Slicing a planar region

(a) A particle is confined by hard walls to |x| < 1 and 0 < y < w, where w = 1/3 + x/4. Enclose the lowest eigenvalue E₀ of −∇².
(b) As in (a), with w = 1/2 + 3x/8.

Bounds are rounded outwards (lower ones down, upper ones up), and the constants 5.78 and 49/5 are rounded down. Gaps and percentages come from the rounded numbers as printed.

(a) As
  7/12 − w = 1/4 − x/4 = (1/4)(1 − x) ≥ 0
the region fits in a rectangle, and E₀ ≥ π²(1/4 + 144/49) = 625π²/196 > 31.4. The region's area is 2/3, so by Faber–Krahn, with the unit disc's level above 5.78, E₀ ≥ 5.78π/(2/3) = 867π/100 > 27.2.

Each vertical slice costs at least π²/w², and π² > 49/5. So for any f(x) > 0, E₀ ≥ inf U with U = 49/(5w²) − f″/f.

f = (1 − x)^(2/3) (1 + x) has −f″/f = −2(5x − 7)/(9(1 + x)(x − 1)²), and
  (1 + x)(1 − x)²(4 + 3x)²(U − 42) = 34384/45 − 77744x/45 − 1828x²/15 + 10576x³/5 − 630x⁴ − 378x⁵ = (1 + x)[(x − 3/4)²[(1 − x)(1197 + 378x) + 6093/40] + 2(x − 527/480)² + 617/38400] + 8/3 ≥ 0
so E₀ ≥ 42.

f = (1 − x²)e^(x/2) has −f″/f = −(7 + x)/(4(x − 1)), and
  (1 − x)(4 + 3x)²(U − 87/2) = 3716/5 − 8566x/5 + 2697x²/4 + 1575x³/4 = (x − 4/5)²(23849/36 + 1575x/4) + (5776/9)(x − 67/95)² ≥ 0
so E₀ ≥ 87/2 = 43.5.

The state g(x)√(2/w) sin(πy/w) has the energy ∫[g′² + π²g²/w² + (π²/3 + 1/4)g²w′²/w²] and the squared norm ∫g², if g(±1) = 0. For g = 3(1 + x)⁴(1 − x)w = 1 + 15x/4 + 17x²/4 − x³/2 − 9x⁴/2 − 13x⁵/4 − 3x⁶/4,
  ∫g′² = 225/8 + 122/3 − 681/4 + 1185/14 + 6817/72 + 81/22 = 56512/693
  ∫g²/w² = 18 + 78 − 252/5 − 36 + 26 + 18/11 = 2048/55
  ∫g²w′²/w² = 9/8 + 39/8 − 63/20 − 9/4 + 13/8 + 9/88 = 128/55
  ∫g² = 2 + 361/24 + 17/8 − 73/4 + 137/36 + 277/88 + 9/104 = 10240/1287
so E₀ ≤ [56512/693 + 32/55 + π²(2048/55 + 128/165)]/(10240/1287) < 57.5.

So 43.5 ≤ E₀ ≤ 57.5, a gap of 25% of E₀ itself. Numerically (uncertified) E₀ ≈ 56.05. On the same scale the lower bounds 31.4, 27.2, 42.0 and 43.5 miss it by 44%, 51%, 25% and 22%, and the upper by 2.6%.

(b) As
  7/8 − w = 3/8 − 3x/8 = (3/8)(1 − x) ≥ 0
the region fits in a rectangle, and E₀ ≥ π²(1/4 + 64/49) = 305π²/196 > 15.3. The region's area is 1, so by Faber–Krahn, with the unit disc's level above 5.78, E₀ ≥ 5.78π = 289π/50 > 18.1.

f = (1 − x)(1 + x) has −f″/f = −2/((1 + x)(x − 1)), and
  (1 − x)(1 + x)(4 + 3x)²(U − 20) = 1696/5 − 432x − 2346x²/5 + 480x³ + 180x⁴ = (1 + x)[(x − 3/4)²(570 + 180x) + (663/40 − 309x/20)] + 2 ≥ 0
so E₀ ≥ 20.

f = (1 − x²)e^(x/2) has −f″/f = −(7 + x)/(4(x − 1)), and
  (1 − x)(4 + 3x)²(U − 139/6) = 4268/15 − 11498x/15 + 1477x²/4 + 843x³/4 = (x − 2/3)²(9537/20 + 843x/4) + (867/5)(x − 11/17)² ≥ 0
so E₀ ≥ 139/6 > 23.1.

For g = 2(1 + x)³(1 − x)w = 1 + 11x/4 + 3x²/2 − 2x³ − 5x⁴/2 − 3x⁵/4,
  ∫g′² = 121/8 − 16 − 357/20 + 290/7 + 25/8 = 904/35
  ∫g²/w² = 8 + 32/3 − 16 + 32/7 + 8/9 = 512/63
  ∫g²w′²/w² = 9/8 + 3/2 − 9/4 + 9/14 + 1/8 = 8/7
  ∫g² = 2 + 169/24 − 11/2 − 61/28 + 37/18 + 9/88 = 2440/693
so E₀ ≤ [904/35 + 2/7 + π²(512/63 + 8/21)]/(2440/693) < 31.3.

So 23.1 ≤ E₀ ≤ 31.3, a gap of 27% of E₀ itself. Numerically (uncertified) E₀ ≈ 30.40. On the same scale the lower bounds 15.3, 18.1, 20.0 and 23.1 miss it by 50%, 40%, 34% and 24%, and the upper by 3.0%.